¹⁹⁸Pb in the i13/2–p3/2–f5/2–p1/2 shell model with a Gaussian force

¹⁹⁸Pb is modelled as 16 neutrons outside an inert ¹⁸²Pb core, in the finite basis of the orbits 0i13/2, 2p3/2, 1f5/2 and 2p1/2 at ε = 0, 0.7, 1 and 1.6 MeV. They interact only through the force v exp(−r₁₂²/b²), for oscillator orbitals of length b, with v = −30 MeV in spin singlets and 0 MeV in triplets. Bound the ground-state energy E, the lowest of 262,147 levels.

Bounds are rounded outwards (lower ones down, upper ones up). Gaps come from the printed numbers, and each set of other percentages is rounded to sum to 100%, counting any unlisted rest.

Some diagonal elements of the interaction V, in MeV:
i13/2–i13/2, J = 0, 2, 4, 6, 8, 10, 12: −1.31, −0.78, −0.42, −0.26, −0.18, −0.13, −0.11
i13/2–p3/2, J = 5…8: −0.51, −0.06, −0.18, 0
i13/2–f5/2, J = 4…9: −0.03, −0.07, −0.05, −0.17, −0.09, −0.61
p3/2–p3/2, J = 0, 2: −1.28, −0.41
p3/2–f5/2, J = 1…4: 0, −0.15, −0.11, −0.60
f5/2–f5/2, J = 0, 2, 4: −0.94, −0.38, −0.17
Between J = 0 pairs in i13/2, p3/2, f5/2, p1/2, V ≈ [−1.31, −0.23, −0.42, −0.17; −0.23, −1.28, −0.48, −0.91; −0.42, −0.48, −0.94, −0.34; −0.17, −0.91, −0.34, −0.64].

Average over all determinants of (i13/2)¹⁴ (p3/2)². Pair counts times means of the unrounded V are 91·(−0.22767) for i13/2–i13/2, 28·(−0.16193) for i13/2–p3/2 and 1·(−0.55617) for p3/2–p3/2. With Σε = 1.4, this centroid gives E ≤ −24.40.

H is the sum over 120 pairs of V + (ε₁ + ε₂)/15, whose lowest eigenvalues are at least −2.273 (J = 0⁺), −1.399 (J = 2⁺), −1.196 (J = 0⁺), −0.769 (J = 2⁺), −0.597 (J = 4⁺) and −0.539 (J = 9⁻). So E ≥ 120·(−2.273) ≥ −272.76. By Yang's bound one pair state holds at most 16·12/(2·26) = 48/13 pairs, so filling the multiplets gives E ≥ (48/13)·(−2.273) + (240/13)·(−1.399) + (48/13)·(−1.196) + (240/13)·(−0.769) + (432/13)·(−0.597) + (552/13)·(−0.539) ≥ −95.56.

Minimizing ⟨H⟩ over two-body density matrices that obey necessary conditions gives a lower bound. Coupled to good angular momentum, the matrix has 67 entries. D, Q and G require ⟨O†O⟩ ≥ 0 for O = aa, a†a† and a†a, and T1 and T2 require ⟨O†O + OO†⟩ ≥ 0 for a†a†a† and a†a†a, in blocks labelled by the rank and parity of O. Where a row's optimum clearly violates a block not yet imposed, one is named.
conditions | blocks, largest size | E ≥ | gap | violated eigenvalue | time
D | 15, 6 | −272.72 | 8832% | G(1⁺): −24 | 40 ms
DQ | 30, 6 | −109.68 | 2968% | G(1⁺): −4.0 | 60 ms
DG | 35, 9 | −28.81 | 59% | Q(2⁺): −0.23 | 0.1 s
DQG | 50, 9 | −28.53 | 49% | T2(5/2⁻): −0.30 | 0.1 s
+T1 | 80, 16 | −28.19 | 36% | T2(9/2⁺): −0.19 | 0.3 s
+T2 | 115, 50 | −27.33 | 5.4% | – | 2 s
From above, Hartree–Fock (0.1 s) gives −25.15, seniority 0 (23 states, 20 ms) gives −27.09 and diagonalization in the better parity sector (131,161 states, 14 s) gives −27.18. So −27.33 ≤ E ≤ −27.18 MeV, with the lower bound from the +T2 row, whose own certificate isn't printed. Gaps to that upper bound are shares of 2.78 MeV, the trial state's gain below the centroid.

In the trial state, the DQG certificate's squares make up its gap of 1.35 MeV (G 69%, Q 31%). Of its 20 G blocks, these matter most. Listed, from unrounded values, are the lowest eigenvalue at the DQ optimum, the MeV lost if the block is dropped, its squares' value in the trial state, and the main transitions in its leading square.
block | eigenvalue | loss | value | transitions
(1⁺) | −4.00 | 9.4 | 0.04 | 44% i13/2→i13/2, 21% p3/2→p3/2, 11% f5/2→f5/2
(3⁺) | −4.00 | 0.78 | 0.02 | 86% i13/2→i13/2, 10% p3/2→p3/2
(4⁻) | −3.01 | 0.45 | 0.01 | 88% f5/2→i13/2, 12% i13/2→f5/2
(2⁺) | −4.00 | 0.27 | 0.46 | 44% p1/2→p3/2, 16% f5/2→p3/2, 16% i13/2→i13/2
(5⁻) | −3.01 | 0.14 | 0.04 | 39% p3/2→i13/2, 28% i13/2→p3/2, 20% f5/2→i13/2
(5⁺) | −4.00 | 0.064 | 0.01 | 99% i13/2→i13/2
(4⁺) | −4.00 | 0.063 | 0.24 | 60% f5/2→p3/2, 35% i13/2→i13/2
(6⁻) | −3.01 | 0.034 | 0.01 | 51% p1/2→i13/2, 20% f5/2→i13/2, 15% p3/2→i13/2

The orbits' occupations (uncertified), and the number of pairs in the fullest J = 0 state, with I the total spin:
optimum | i13/2 | p3/2 | f5/2 | p1/2 | pairs | ⟨I²⟩
DQ | 10.00 | 2.00 | 3.00 | 1.00 | 45.17 | −1836.0
DQG | 9.14 | 2.41 | 3.46 | 0.99 | 2.83 | 0.1
+T1 | 9.21 | 2.67 | 3.17 | 0.95 | 2.75 | 0.01
+T2 | 10.62 | 2.36 | 2.47 | 0.55 | 3.07 | 1.0
Hartree–Fock | 14.00 | 0.83 | 1.01 | 0.16 | 1.00 | 11.0
seniority 0 | 11.10 | 2.22 | 2.17 | 0.52 | 3.17 | 0
diagonalization | 10.76 | 2.34 | 2.34 | 0.57 | 3.20 | 0.0

With ⟨H⟩ ≤ −27.18 added, the last rung proves that the lowest state has, on average, 9.34 to 11.95 nucleons in i13/2, 1.55 to 3.17 in p3/2, 1.59 to 3.26 in f5/2 and 0.21 to 1.02 in p1/2. So i13/2 holds at least 2.05 fewer than the 14 of simple filling.